Relaxation rate of a kinetically constrained spin chain

In equilibrium the sites of an infinite chain independently hold 0 or 1, with probabilities 1/3 and 2/3. Site i is redrawn at rate 1 in the surroundings 0·10, 0·11, 1·00, 1·11 (the dot is site i), and is frozen otherwise. Bound the generator's gap Δ.

All bounds are rounded outwards (lower ones down, upper ones up). The percentage width comes from the printed bounds.

Minus the generator is H = Σhᵢ, where hᵢ = g(1 − average over site i), and the rate g depends on the context, which is written with a dot for that site. A site with 11 on its right is always mobile, so that string can spread to free any site, and only constants are invariant.

On 2 free sites (in parentheses) between fixed ones, the nonzero blocks of H are
0(00,01,11)10 (and 2 more with this spectrum): [[2,−2,0], [−1,3,−2], [0,−1,1]]/3, characteristic polynomial x(9x² − 18x + 7), eigenvalues 0, (3 − √2)/3, (3 + √2)/3
0(00,01,10,11)11 (and 1 more with this spectrum): [[2,−2,0,0], [−1,3,0,−2], [0,0,2,−2], [0,−1,−1,2]]/3, characteristic polynomial x(x − 1)(3x² − 6x + 2), eigenvalues 0, (3 − √3)/3, 1, (3 + √3)/3
0(01,10,11)00: [[2,0,−2], [0,2,−2], [−1,−1,2]]/3, eigenvalues 0, 2/3, 4/3
0(01,11)01 (and 1 more with this spectrum): [[2,−2], [−1,1]]/3, eigenvalues 0, 1

On 3 free sites, the slowest blocks of H are
0(000,001,011,100,101,111)10: [[2,−2,0,0,0,0], [−1,3,−2,0,0,0], [0,−1,3,0,0,−2], [0,0,0,2,−2,0], [0,0,0,−1,3,−2], [0,0,−1,0,−1,2]]/3, characteristic polynomial x(x − 1)(9x² − 18x + 4)(9x² − 18x + 7), eigenvalues 0, (3 − √5)/3, (3 − √2)/3, 1, (3 + √2)/3, …
0(000,001,010,011,100,101,110,111)11: [[2,−2,0,0,0,0,0,0], [−1,3,0,−2,0,0,0,0], [0,0,4,−2,0,0,−2,0], [0,−1,−1,4,0,0,0,−2], [0,0,0,0,2,−2,0,0], [0,0,0,0,−1,3,0,−2], [0,0,−1,0,0,0,3,−2], [0,0,0,−1,0,−1,−1,3]]/3, characteristic polynomial x(x − 1)²(3x² − 6x + 2)(9x³ − 36x² + 39x − 8), eigenvalues 0, 0.266, (3 − √3)/3, 1 (×2), 1.48, …
1(000,001,010,011,100,110,111)00: [[2,0,0,0,−2,0,0], [0,2,0,−2,0,0,0], [0,0,2,−2,0,0,0], [0,−1,−1,4,0,0,−2], [−1,0,0,0,3,−2,0], [0,0,0,0,−1,3,−2], [0,0,0,−1,0,−1,2]]/3, characteristic polynomial x(3x − 2)(243x⁵ − 1296x⁴ + 2511x³ − 2142x² + 774x − 92), eigenvalues 0, 0.232, 0.499, 2/3, 1.04, …

Upper bounds. A test function Σₓe^(ikx)uₓ gives Δ ≤ f/S, its Dirichlet form over its variance, per site. Below, [w] is 1 where the string w occurs and 0 elsewhere. For u = [101010] at k = π, f sums probability × rate × |change|² over one direction of each move that contributes: 10101(1→0)00 16/6561 × 1/3 × 1; 10101(1→0)11 64/6561 × 1/3 × 1. S is the Fourier sum of the covariances at all distances, and both come from unrounded values. The best few distinct bounds from each length of string, with k the best multiple of π/2 or π/3 for each u:
u | mean | covariance at distance 0, 1, … | k | S | f | Δ ≤
[0] | 1/3 | 2/9 | 0 | 2/9 | 32/243 | 16/27
[00] | 1/9 | 8/81, 2/81 | 0 | 4/27 | 16/243 | 4/9
[10] | 2/9 | 14/81, −4/81 | π | 22/81 | 32/243 | 16/33
[010] | 2/27 | 50/729, −4/729, 8/729 | π | 74/729 | 32/729 | 16/37
[101] | 4/27 | 92/729, −16/729, 8/729 | π | 140/729 | 8/81 | 18/35
[1010] | 4/81 | 308/6561, −16/6561, 56/6561, −16/6561 | π | 484/6561 | 40/2187 | 30/121
[01010] | 4/243 | 956/59049, −16/59049, 200/59049, −16/59049, … | π | 1484/59049 | 64/6561 | 144/371
[101010] | 8/729 | 0.0109, −64/531441, 0.00232, −64/531441, … | π | 0.01706 | 80/19683 | 0.239
Optimizing u on 2, 3, 7, 9 sites (2, 4, 64, 256 parameters, 0.2 s) gives Δ ≤ 4/9, 0.327, 0.165, 0.149 at k = 0, π, π, π.

Lower bounds. Let εₘ be the least nonzero level of m consecutive terms with the worst fixed boundary. Terms more than 2 apart commute, so their products are ≥ 0, and ‖h‖ ≤ 1. Squaring the block and adding its translates, as Knabe did, then gives Δ ≥ (mεₘ − 2²)/(m − 2), which no length below makes positive. More flexibly, a semidefinite program makes Σᵢⱼhᵢhⱼ/(m − |i − j|) − γΣhᵢ/m + Y⊗1 − 1⊗Y ≥ 0 on the block, where Y acts on the excited states of m − 1 terms, within each class of strings that they connect. Over all translates Y cancels and only distant products are missing, so H² ≥ γH and Δ ≥ γ.
m | largest matrix | εₘ ≥ | that boundary | unknowns in Y | γ | seconds
3 | 8 | 0.2316 | 1…00 | 26 | fails (≈ −0.24) | 0.03
4 | 16 | 0.1940 | 1…00 | 135 | fails (≈ −0.050) | 0.04
5 | 32 | 0.1661 | 0…10 | 615 | 0.0734 | 0.2
6 | 64 | 0.1501 | 1…00 | 2618 | 0.0935 | 4
7 | 128 | 0.1388 | 1…00 | – | not run | 0.06
8 | 256 | 0.1309 | 1…00 | – | not run | 0.2

What mattered at m = 5. Each version of that inequality is limited by a worst block state (uncertified), whose products at distance 0, 1, … add up to about the best γ, in units of its energy. With Y = 0 it has 25, 2, 52, 5, 16% of its energy on successive terms, whereas Y forces equal shares.
version | % of its energy in the leading contexts | products by distance | γ
Y = 0 | 1·11: 73, 1·00: 21, 0·10: 5, 0·11: 1 | 1.000, −0.146, −1.100, 0.005, 0.036 | none
no products beyond distance 2 | 1·11: 78, 1·00: 12, 0·11: 9, 0·10: 1 | 1.000, −0.192, −0.945 | none
full | 1·11: 72, 1·00: 22, 0·11: 4, 0·10: 2 | 1.0000, −0.2320, −0.7518, 0.0322, 0.0251 | 0.0734

So 0.0935 ≤ Δ ≤ 0.149, a width of 37% of the upper bound.